Bounds without integrals for a cosh-type well in four-dimensional hyperbolic space

(a) A particle in four-dimensional hyperbolic space of curvature −1 has H = −∇² + V with V = 2 cosh⁴r − 8 sech⁶r (ħ²/2m = 1), where r is the distance from a fixed point. E₀ is its lowest energy. Enclose E₀ between the extremes of local energies.
(b) As in (a), with V = 4 cosh⁴r − 8 sech⁶r.
(c) As in (a), with V = 9 cosh⁴r − 8 sech⁶r.

Bounds are rounded outwards (lower ones down, upper ones up). Gaps and percentages come from the rounded numbers as printed.

(a) The ground state has no node, so work among radial states. Here ∇²ψ = ψ″ + 3ψ′ coth r, with weight sinh³r. Put y = sech²r ∈ (0, 1], so that y′ = −2y tanh r, tanh²r = 1 − y and V = 2/y² − 8y³.

The positive function φ = exp(−∫W dr) has the local energy U = Hφ/φ = V + div W − W², where div W = W′ + 3W coth r. Barta's inequality gives E₀ ≥ inf U. If φ has finite energy, its energy is an average of U, so E₀ ≤ sup U too.

With W = (a/y + b) tanh r, U = (2 − a²)/y² + (a² − 2ab + 5a)/y + 2ab − b² − a + 3b + (b² + b)y − 8y³, and inf U is largest near a = 0.929 and b = 3.76. For W = (1/y + 11/3) tanh r,
  div W = 5/y + 10 + 11y/3 and W² = 1/y² + 19/(3y) + 55/9 − 121y/9
  U = 1/y² − 4/(3y) + 35/9 + 154y/9 − 8y³
  y²(U − 38/3) = 1 − 4y/3 − 79y²/9 + 154y³/9 − 8y⁵ = (1 − y)[(y − 1/2)²(7/2 + 16y + 8y²) + (25/18)(y − 3/10)²] ≥ 0
so E₀ ≥ 38/3 > 12.66.

The same form can make sup U small instead. For W = (29/(20y) + 59/20) tanh r,
  div W = 29/(4y) + 37/5 + 59y/20 and W² = 841/(400y²) + 2581/(400y) + 59/400 − 3481y/400
  U = −41/(400y²) + 319/(400y) + 2901/400 + 4661y/400 − 8y³
  y²(109/8 − U) = 41/400 − 319y/400 + 2549y²/400 − 4661y³/400 + 8y⁵ = (y − 2/3)²[(y − 1/16)²(35/3 + 8y) + 1081/70400 + 353y/800] + (24367/95040)(y − 32/59)² ≥ 0
so E₀ ≤ 109/8 < 13.63. Here W → ∞ as r → ∞, so φ is normalizable.

So 12.66 ≤ E₀ ≤ 13.63, a gap of 5.1% of the zero-point energy (19.2). Numerically (uncertified) E₀ ≈ 13.233. On the same scale the lower bound misses it by 3.0%, and the upper by 2.1%.

(b) Put y = sech²r ∈ (0, 1], so that y′ = −2y tanh r, tanh²r = 1 − y and V = 4/y² − 8y³.

With W = (a/y + b) tanh r, U = (4 − a²)/y² + (a² − 2ab + 5a)/y + 2ab − b² − a + 3b + (b² + b)y − 8y³, and inf U is largest near a = 1.49 and b = 3.98. For W = (11/(8y) + 33/8) tanh r,
  div W = 55/(8y) + 11 + 33y/8 and W² = 121/(64y²) + 605/(64y) + 363/64 − 1089y/64
  U = 135/(64y²) − 165/(64y) + 341/64 + 1353y/64 − 8y³
  y²(U − 4277/240) = 135/64 − 165y/64 − 11993y²/960 + 1353y³/64 − 8y⁵ = (y − 3/5)²[(1 − y)(8159/1600 + 88y/5 + 8y²) + 5609/8000] + (157/960)(y − 9/25)² ≥ 0
so E₀ ≥ 4277/240 > 17.82.

The same form can make sup U small instead. For W = (33/(16y) + 25/8) tanh r,
  div W = 165/(16y) + 117/16 + 25y/8 and W² = 1089/(256y²) + 2211/(256y) − 25/8 − 625y/64
  U = −65/(256y²) + 429/(256y) + 167/16 + 825y/64 − 8y³
  y²(149/8 − U) = 65/256 − 429y/256 + 131y²/16 − 825y³/64 + 8y⁵ = (y − 2/3)²[(y − 1/8)²(38/3 + 8y) + 191/864 + 157y/192] + (1 − y)(1373/20736 − y/16) + 23/15552 ≥ 0
so E₀ ≤ 149/8 < 18.63. Here W → ∞ as r → ∞, so φ is normalizable.

With W = (a/y + b + ky²) tanh r, U = (4 − a²)/y² + (a² − 2ab + 5a)/y + 2ab − b² − a + 3b + (−2ak + b² + b)y + (2ak − 2bk − k)y² + (2bk + 5k − 8)y³ − k²y⁴ + k²y⁵, and inf U is largest near a = 2.00, b = 2.97 and k = 0.576. For W = (2/y + 59/20 + 3y²/5) tanh r,
  div W = 10/y + 137/20 + 59y/20 − 3y²/5 + 3y³ and W² = 4/y² + 39/(5y) − 1239/400 − 2521y/400 + 57y²/50 − 177y³/50 + 9y⁴/25 − 9y⁵/25
  U = 11/(5y) + 3979/400 + 3701y/400 − 87y²/50 − 73y³/50 − 9y⁴/25 + 9y⁵/25
  y(U − 727/40) = 11/5 − 3291y/400 + 3701y²/400 − 87y³/50 − 73y⁴/50 − 9y⁵/25 + 9y⁶/25 = (y − 2/3)²[(1 − y)[y(1 − y)(21/25 + 9y/25) + 7y/50 + 118/25] + 701/3600] + (127/8100 − 133y/10800) ≥ 0
so E₀ ≥ 727/40 > 18.17.

So 18.17 ≤ E₀ ≤ 18.63, a gap of 2.1% of the zero-point energy (22.3). Numerically (uncertified) E₀ ≈ 18.253. On the same scale the lower bounds 17.82 and 18.17 miss it by 1.9% and 0.37%, and the upper by 1.7%.

(c) Put y = sech²r ∈ (0, 1], so that y′ = −2y tanh r, tanh²r = 1 − y and V = 9/y² − 8y³.

With W = (a/y + b) tanh r, U = (9 − a²)/y² + (a² − 2ab + 5a)/y + 2ab − b² − a + 3b + (b² + b)y − 8y³, and inf U is largest near a = 2.53 and b = 4.28. For W = (41/(16y) + 17/4) tanh r,
  div W = 205/(16y) + 163/16 + 17y/4 and W² = 1681/(256y²) + 3895/(256y) − 119/32 − 289y/16
  U = 623/(256y²) − 615/(256y) + 445/32 + 357y/16 − 8y³
  y²(U − 113/4) = 623/256 − 615y/256 − 459y²/32 + 357y³/16 − 8y⁵ = (1 − y)[(y − 5/8)²(287/148 + 18y + 8y²) + (1849/592)(y − 63/86)²] ≥ 0
so E₀ ≥ 113/4 = 28.25.

The same form can make sup U small instead. For W = (61/(20y) + 18/5) tanh r,
  div W = 61/(4y) + 31/4 + 18y/5 and W² = 3721/(400y²) + 5063/(400y) − 9 − 324y/25
  U = −121/(400y²) + 1037/(400y) + 67/4 + 414y/25 − 8y³
  y²(1149/40 − U) = 121/400 − 1037y/400 + 479y²/40 − 414y³/25 + 8y⁵ = (y − 3/4)²[(y − 1/6)²(32/3 + 8y) + 6449/86400 + 41y/150 + 4y²] + (169/640)(y − 31/52)² ≥ 0
so E₀ ≤ 1149/40 < 28.73. Here W → ∞ as r → ∞, so φ is normalizable.

So 28.25 ≤ E₀ ≤ 28.73, a gap of 1.7% of the zero-point energy (27.5). Numerically (uncertified) E₀ ≈ 28.477. On the same scale the lower bound misses it by 0.83%, and the upper by 0.92%.